The 5fσ level of NeN¹⁶⁺ at R = 0.6 bohr

An electron in ℝ³ has H = −½Δ − 10/r_A − 7/r_B in atomic units, with A and B fixed 0.6 apart. In ξ = (r_A+r_B)/0.6 and η = (r_B−r_A)/0.6, 5fσ has axial angular momentum m = 0, one node in ξ and 3 nodes in η. We enclose the 5fσ eigenvalue E.

Bounds are rounded outwards (lower ones down, upper ones up). Gaps and percentages come from the printed numbers, unless stated otherwise.

At R = 0 the level is the 5f state of charge 17, at −289/50. 2sσ, 3pσ, 4dσ and 5fσ never cross, so at large R they end at −25/2 (n = 2 on A), −49/8 (n = 2 on B), −50/9 (n = 3 on A) and −25/8 (n = 4 on A), 5fσ with parabolic numbers n₁ = 1, n₂ = 2. The united-atom series −289/50 − (1156/1125)R² estimates −6.15, without proof.

With E = −(50/9)p², 2r_Ar_B(H−E) splits into
X = −∂(ξ²−1)∂ + p²(ξ²−1) − 10.2ξ on ξ > 1 and Y = −∂(1−η²)∂ + p²(1−η²) − 1.8η on |η| < 1.
Let α be X's second eigenvalue, and β Y's fourth. Both grow with p, and they cancel at the p of 5fσ. So any p and λ with α ≥ λ ≥ −β prove E ≥ −(50/9)p², and the reverse inequalities prove the reverse.

For a lower bound take p = 1.065 and λ = −12.58, and put ν = 10.2/2p = 340/71 and x = 2.13(ξ−1). Expand in Laguerre functions, f = e^(−x/2) Σ cₖLₖ(x). X is the diagonal 4.26(k+1/2) − ν(ν−1) − 10.2, plus D†D with D = x d/dx + x/2 − 269/71. D†D is a sum of squares that link neighbouring k. Dropping the squares that reach k ≥ 4 can only lower X + 12.58. It leaves a diagonal tail ≥ 3.40 and this form, exact in the proof and rounded here:
−13.63c₀² − 9.373c₁² − 5.113c₂² − 0.8532c₃² + (3.789c₀ + c₁)² + (2.789c₁ + 2c₂)² + (1.789c₂ + 3c₃)².
Gaussian elimination, here and below on the exact form, gives the pivots 0.721 (c₀), −20.5 (c₁), 3.60 (c₂), 0.157 (c₃). Each negative one counts an eigenvalue under λ, and with one negative pivot, α ≥ −12.58.

On series Σ (2l+1)uₗPₗ(η) of Legendre polynomials, Y − 12.58 has the form Σ [(2l+1)(l²+l−14.38)uₗ² + 1.8(l+1)(uₗ−uₗ₊₁)² + 1.134225(l+1)(l+2)(uₗ−uₗ₊₂)²/(2l+3)]. Dropping the squares that reach l ≥ 7 leaves a tail ≥ 41.62 and this symmetric 7×7 band matrix:
l | diagonal | to l+1 | to l+2 | pivot
0 | −11.82 | −1.8 | −0.7562 | −11.8
1 | −30.38 | −3.6 | −1.361 | −30.1
2 | −30.20 | −5.4 | −1.944 | −29.7
3 | −0.1784 | −7.2 | −2.521 | 0.807
4 | 71.82 | −9 | −3.093 | 13.7
5 | 194.1 | −10.8 | – | 119
6 | 373.0 | – | – | 370
With 3 negative pivots, β ≥ 12.58 and E ≥ −(50/9)(1.065)² ≥ −6.302.

For an upper bound keep every square, but set the coefficients with k ≥ 4 or l ≥ 7 to zero, which can only raise α and β. At p = 1.06, λ = −12.6 and ν = 255/53, X + 12.6 gives
−13.82c₀² − 9.577c₁² − 5.337c₂² − 1.097c₃² + (3.811c₀ + c₁)² + (2.811c₁ + 2c₂)² + (1.811c₂ + 3c₃)² + (0.8113c₃)²,
with pivots 0.709 (c₀), −21.2 (c₁), 3.44 (c₂), −0.0314 (c₃), so α < −12.6. Y − 12.6 gives Σ [(2l+1)(l²+l−14.4)uₗ² + 1.8(l+1)(uₗ−uₗ₊₁)² + 1.1236(l+1)(l+2)(uₗ−uₗ₊₂)²/(2l+3)]:
l | diagonal | to l+1 | to l+2 | pivot
0 | −11.85 | −1.8 | −0.7491 | −11.9
1 | −30.45 | −3.6 | −1.348 | −30.2
2 | −30.32 | −5.4 | −1.926 | −29.9
3 | −0.3548 | −7.2 | −2.497 | 0.626
4 | 71.59 | −9 | −3.064 | −3.50
5 | 197.5 | −10.8 | – | 566
6 | 389.5 | – | – | 391
With 4 negative pivots, β < 12.6 and E < −6.242.

Keeping N Laguerre and L Legendre terms, and tuning p, gives these bounds on E. The spreads are the distances between the two bounds on α, and on β, at the true p.
N | L | α spread | β spread | lower | upper | gap/(−E) | time
0 | 0 | – | – | −11.9 | none | – | 6 ms
3 | 5 | 2 | 0.4 | −6.58 | −5.48 | 18% | 8 ms
4 | 7 | 0.08 | 0.0002 | −6.287 | −6.249 | 0.61% | 8 ms
5 | 7 | 0.0001 | 0.0002 | −6.27998 | −6.27983 | 0.0024% | 8 ms
6 | 9 | 4×10⁻⁶ | 1×10⁻⁸ | −6.2798886 | −6.2798864 | 3.5×10⁻⁵% | 8 ms
8 | 9 | 3×10⁻⁸ | 1×10⁻⁸ | −6.279887983 | −6.279887962 | 3.3×10⁻⁷% | 9 ms
The first row, with no squares, solves 6p + 5.1/p − 26.01/p² = 0. With long cuts but one whole group of squares omitted, the bound is −9.93 without D†D (58% too low), −7.31 without 1.8(1−η) (16% too low) and −6.57 without p²(1−η²) (4.6% too low). The estimate −6.15 was 2.1% too high.

Uncertified, the eigenfunctions of X and Y for 5fσ have ⟨ξ⟩ = 2.932, ⟨ξ²⟩ = 12.47, ⟨η⟩ = −0.038 and ⟨η²⟩ = 0.505. So ⟨1/r_A⟩ = (10/3)(2.932 − 0.038)/(12.47 − 0.505) = 0.806, ⟨1/r_B⟩ = (10/3)(2.932 + 0.038)/(12.47 − 0.505) = 0.827. Their unrounded values give ⟨−½Δ⟩ = 7.58 and, by the virial theorem, dE/dR = −2.2.

Changing the number of ξ nodes from 1, cuts that reach a gap of 0.01% before rounding give:
level | ξ, η nodes | p | N | L | E
4fσ | 0, 3 | 1.3 | 4 | 7 | [−9.9845, −9.9839]
5fσ | 1, 3 | 1.1 | 5 | 7 | [−6.2800, −6.2798]
6fσ | 2, 3 | 0.88 | 7 | 7 | [−4.3058, −4.3057]
7fσ | 3, 3 | 0.75 | 12 | 7 | [−3.1334, −3.1333]
8fσ | 4, 3 | 0.65 | 19 | 6 | [−2.3817, −2.3814]
Written as −289/(2(n−δ)²), their midpoints have the quantum defects δ ≈ 0.196, 0.203, 0.207, 0.209 and 0.211.